Uncertainty principles compared for a quadratic-plus-quartic potential on the half-line

(a) A particle on the half-line x > 0, with ψ(0) = 0, has H = −d²/dx² + V with V = x⁴/4 + x²/4 (ħ²/2m = 1). E₀ is its lowest energy. Find which inequalities for the kinetic energy T bound E₀, and how well.
(b) As in (a), with V = x⁴/4 + x²/2.

Bounds are rounded outwards (lower ones down, upper ones up). Gaps and percentages come from the rounded numbers as printed.

(a) Writing ψ = xf(x) makes f a radial function in 3 dimensions, with ∇²f = f″ + 2f′/x and weight x².

The radial field x^q has divergence (q + 2)x^(q − 1), so Cauchy–Schwarz gives 4T⟨x^(2q)⟩ ≥ (q + 2)²⟨x^(q − 1)⟩². The power means ⟨x^k⟩^(1/k) grow with k.

Hardy, q = −1. T ≥ (1/4)⟨1/x²⟩, so H ≥ U = x⁴/4 + x²/4 + 1/(4x²), and
  x²(U − 23/36) = x⁶/4 + x⁴/4 − 23x²/36 + 1/4 = (x² − 2/3)²(x²/4 + 9/16) + x⁴/48 ≥ 0
gives E₀ ≥ 23/36 > 0.6388.

Coulomb, q = 0. With s = 1/⟨1/x⟩, T ≥ 1/s², while ⟨x⁴⟩ ≥ s⁴ and ⟨x²⟩ ≥ s². So ⟨H⟩ ≥ F = s⁴/4 + s²/4 + 1/s², and
  s²(F − 37/25) = s⁶/4 + s⁴/4 − 37s²/25 + 1 = (s² − 6/5)²(s²/4 + 9/40) + (5/8)(s² − 26/25)² ≥ 0
gives E₀ ≥ 37/25 = 1.48.

Heisenberg, q = 1. With s = √⟨x²⟩, T ≥ 9/(4s²), while ⟨x⁴⟩ ≥ s⁴ and ⟨x²⟩ = s². So ⟨H⟩ ≥ F = s⁴/4 + s²/4 + 9/(4s²), and
  s²(F − 39/16) = s⁶/4 + s⁴/4 − 39s²/16 + 9/4 = (s² − 3/2)²(s²/4 + 1) ≥ 0
gives E₀ ≥ 39/16 = 2.4375.

Upper bound. The mean energy of any trial state is at least E₀. The state f = e^(−ax²/2) has ⟨xⁿ⁺²⟩/⟨xⁿ⟩ = (n + 3)/(2a), and kinetic energy 3a/2. So ⟨H⟩ = 3a/2 + 15/(16a²) + 3/(8a), which has a minimum near a = 1.15, and a = 6/5 gives E₀ ≤ 9/5 + 125/192 + 5/16 = 2653/960 < 2.7636.

A more flexible state does better. Take f = (1 + 3x²/10)φ with φ = e^(−3x²/4), so that f′/φ = −9x³/20 − 9x/10. Averaging over the normalized φ², ⟨xⁿ⁺²⟩/⟨xⁿ⟩ = (n + 3)/3, so ⟨x²⟩ = 1, ⟨x⁴⟩ = 5/3, ⟨x⁶⟩ = 35/9 and ⟨x⁸⟩ = 35/3. Then
  norm = ⟨9x⁴/100 + 3x²/5 + 1⟩ = 3/20 + 3/5 + 1 = 7/4
  kinetic = ⟨81x⁶/400 + 81x⁴/100 + 81x²/100⟩ = 63/80 + 27/20 + 81/100 = 1179/400
  potential = ⟨9x⁸/400 + 69x⁶/400 + 2x⁴/5 + x²/4⟩ = 21/80 + 161/240 + 2/3 + 1/4 = 37/20
and E₀ ≤ (1179/400 + 37/20)/(7/4) = 1919/700 < 2.7415.

So 2.4375 ≤ E₀ ≤ 2.7415, a gap of 11% of the zero-point energy. Numerically (uncertified) E₀ ≈ 2.73789. On the same scale the lower bounds 0.6388, 1.4800 and 2.4375 miss it by 77%, 46% and 11%, and the upper bounds 2.7636 and 2.7415 by 0.94% and 0.13%.

(b) Hardy, q = −1. T ≥ (1/4)⟨1/x²⟩, so H ≥ U = x⁴/4 + x²/2 + 1/(4x²), and
  x²(U − 4/5) = x⁶/4 + x⁴/2 − 4x²/5 + 1/4 = (1/4)x²(x² − 1/2)² + (3/4)(x² − 23/40)² + 13/6400 ≥ 0
gives E₀ ≥ 4/5 = 0.8.

Coulomb, q = 0. With s = 1/⟨1/x⟩, T ≥ 1/s², while ⟨x⁴⟩ ≥ s⁴ and ⟨x²⟩ ≥ s². So ⟨H⟩ ≥ F = s⁴/4 + s²/2 + 1/s², and
  s²(F − 7/4) = s⁶/4 + s⁴/2 − 7s²/4 + 1 = (s² − 1)²(s²/4 + 1) ≥ 0
gives E₀ ≥ 7/4 = 1.75.

Heisenberg, q = 1. With s = √⟨x²⟩, T ≥ 9/(4s²), while ⟨x⁴⟩ ≥ s⁴ and ⟨x²⟩ = s². So ⟨H⟩ ≥ F = s⁴/4 + s²/2 + 9/(4s²), and
  s²(F − 715/256) = s⁶/4 + s⁴/2 − 715s²/256 + 9/4 = (s² − 11/8)²(s²/4 + 19/16) + 5/1024 ≥ 0
gives E₀ ≥ 715/256 > 2.7929.

Upper bound. The state f = e^(−ax²/2) has ⟨xⁿ⁺²⟩/⟨xⁿ⟩ = (n + 3)/(2a), and kinetic energy 3a/2. So ⟨H⟩ = 3a/2 + 15/(16a²) + 3/(4a), which has a minimum near a = 1.23, and a = 5/4 gives E₀ ≤ 15/8 + 3/5 + 3/5 = 123/40 = 3.075.

A more flexible state does better. Take f = (1 + x²/3)φ with φ = e^(−5x²/6), so that f′/φ = −5x³/9 − x. Averaging over the normalized φ², ⟨xⁿ⁺²⟩/⟨xⁿ⟩ = 3(n + 3)/10, so ⟨x²⟩ = 9/10, ⟨x⁴⟩ = 27/20, ⟨x⁶⟩ = 567/200 and ⟨x⁸⟩ = 15309/2000. Then
  norm = ⟨x⁴/9 + 2x²/3 + 1⟩ = 3/20 + 3/5 + 1 = 7/4
  kinetic = ⟨25x⁶/81 + 10x⁴/9 + x²⟩ = 7/8 + 3/2 + 9/10 = 131/40
  potential = ⟨x⁸/36 + 2x⁶/9 + 7x⁴/12 + x²/2⟩ = 1701/8000 + 63/100 + 63/80 + 9/20 = 16641/8000
and E₀ ≤ (131/40 + 16641/8000)/(7/4) = 42841/14000 < 3.0601.

So 2.7929 ≤ E₀ ≤ 3.0601, a gap of 8.7% of the zero-point energy. Numerically (uncertified) E₀ ≈ 3.05795. On the same scale the lower bounds 0.8000, 1.7500 and 2.7929 miss it by 74%, 43% and 8.7%, and the upper bounds 3.0750 and 3.0601 by 0.56% and 0.070%.